The hyperfine ground state of an organic triplet with 17 nuclei

A spin 1, S₁, has H = Σ A S₁·I (model values, MHz) with 1 × ¹⁴N (I = 1, A = 60), 4 × ¹⁴N (I = 1, A = 30), 2 × ¹⁴N (I = 1, A = 12), 4 × ¹H (I = 1/2, A = 8), 2 × ¹H (I = 1/2, A = 6) and 4 × ¹³C (I = 1/2, A = 1). Bound the lowest energy E₀.

Bounds are rounded outwards (lower ones down, upper ones up), term by term in the sums for δ. Errors come from the printed bounds.

E₀ is at least the sum of the minima of H's parts, and for spins a ≤ b a dot product lies between −a(b+1) and ab. Nucleus by nucleus, E₀ ≥ −60×1×(1 + 1) − 4×30×1×(1 + 1) − 2×12×1×(1 + 1) − 4×8×(1/2)×(1 + 1) − 2×6×(1/2)×(1 + 1) − 4×1×(1/2)×(1 + 1) = −456.

Call the groups' total spins S₂ to S₇. A star of bonds has no sign problem, so by Perron–Frobenius the ground state has each at its largest size, K = 1 for S₂, 4×1 = 4 for S₃, 2×1 = 2 for S₄, 4×1/2 = 2 for S₅, 2×1/2 = 1 for S₆ and 4×1/2 = 2 for S₇. Lieb–Mattis gives its total spin, S = |1 + 4 + 2 + 2 + 1 + 2 − 1| = 11. The collinear state gives E₀ ≤ −1×(60×1 + 30×4 + 12×2 + 8×2 + 6×1 + 1×2) = −228, and group by group E₀ ≥ −60×1×(1 + 1) − 30×1×(4 + 1) − 12×1×(2 + 1) − 8×1×(2 + 1) − 6×1×(1 + 1) − 1×1×(2 + 1) = −345.

Slice the couplings into nested layers, each with one coupling to a sum of spins S(…):
  30 S₁·S₂ ≥ −30×1×(1 + 1) = −60
  18 S₁·S(2,3) ≥ −18×1×(5 + 1) = −108
  4 S₁·S(2,3,4) ≥ −4×1×(7 + 1) = −32
  2 S₁·S(2,3,4,5) ≥ −2×1×(9 + 1) = −20
  5 S₁·S(2…6) ≥ −5×1×(10 + 1) = −55
  S₁·S(2…7) ≥ −1×1×(12 + 1) = −13
So E₀ ≥ −288.

Split S₁ into 2 spins 1/2, and minimize each alone. For spin 1/2 and A > 0 the ground state has every group up and the central spin down, mixed with single flip-flops. Its energy is −ΣAK/2 − δ, where the secular equation reads δ = Σ A²K/(2ΣAK + 2δ − A). Here 2ΣAK = 456 and A²K = 60²×1 = 3600, 30²×4 = 3600, 12²×2 = 288, 8²×2 = 128, 6²×1 = 36, 1²×2 = 2. The right side falls with δ, so upper and lower bounds alternate, starting from half the largest A:
  δ ≤ 30 gives δ ≥ 3600/456 + 3600/486 + 288/504 + 128/508 + 36/510 + 2/515 ≥ 7.89 + 7.4 + 0.57 + 0.25 + 0.07 + 0.003 = 16.183
  δ ≥ 16.183 gives δ ≤ 3600/428.366 + 3600/458.366 + 288/476.366 + 128/480.366 + 36/482.366 + 2/487.366 ≤ 8.41 + 7.86 + 0.61 + 0.27 + 0.08 + 0.005 = 17.235
  δ ≤ 17.235 gives δ ≥ 3600/430.47 + 3600/460.47 + 288/478.47 + 128/482.47 + 36/484.47 + 2/489.47 ≥ 8.362 + 7.818 + 0.601 + 0.265 + 0.074 + 0.004 = 17.124
  δ ≥ 17.124 gives δ ≤ 3600/430.248 + 3600/460.248 + 288/478.248 + 128/482.248 + 36/484.248 + 2/489.248 ≤ 8.368 + 7.822 + 0.603 + 0.266 + 0.075 + 0.005 = 17.139
So E₀ ≥ −2×(456/4 + 17.139) = −262.278.

From above, couple spins of sizes a and b to c (a ⊗ b → c), step by step. In a coupled state Sᵢ acts as gᵢS(X) (projection theorem), with g = 1 at first. Joining X to Y adds the energy G times the product S(X)·S(Y), where G = Σ A gᵢgⱼ over the bonds between them:
  Align S(2,3) to 5: g = 1/5 for spin 1 and 4/5 for spin 4.
  Align S(4,5,6,7) to 7: g = 1/7 for spin 1 and 2/7 for spin 2.
  S₁ with S(2,3), 1 ⊗ 5 → 4: product (20 − 2 − 30)/2 = −6, G = 60×(1/5) + 30×(4/5) = 36, energy −216; g scales by (2 − 6)/20 = −1/5 and 6/5.
  S(1,2,3) with S(4,5,6,7), 4 ⊗ 7 → 11: product (132 − 20 − 56)/2 = 28, G = 12×(−1/5)×(2/7) + 8×(−1/5)×(2/7) + 6×(−1/5)×(1/7) + 1×(−1/5)×(2/7) = −48/35, energy −38.4.
So E₀ ≤ −216 − 38.4 = −254.4, with S = 11.

Diagonalizing 28 states certifies −261.44 ≤ E₀ ≤ −261.43 MHz. Measured from the upper end, and relative to the 33.43 that it gains below the collinear state, the errors are 582% for nuclei, 250% for groups, 79% for layers, 2.5% for δ and 21% for the coupled state. At total Sᶻ = 11, ⟨Sᶻ⟩ ≈ −0.854 for S₁, 0.933 for S₂, 3.930 for S₃, 1.994 for S₄, 1.998 for S₅, 0.999 for S₆ and 2.000 for S₇.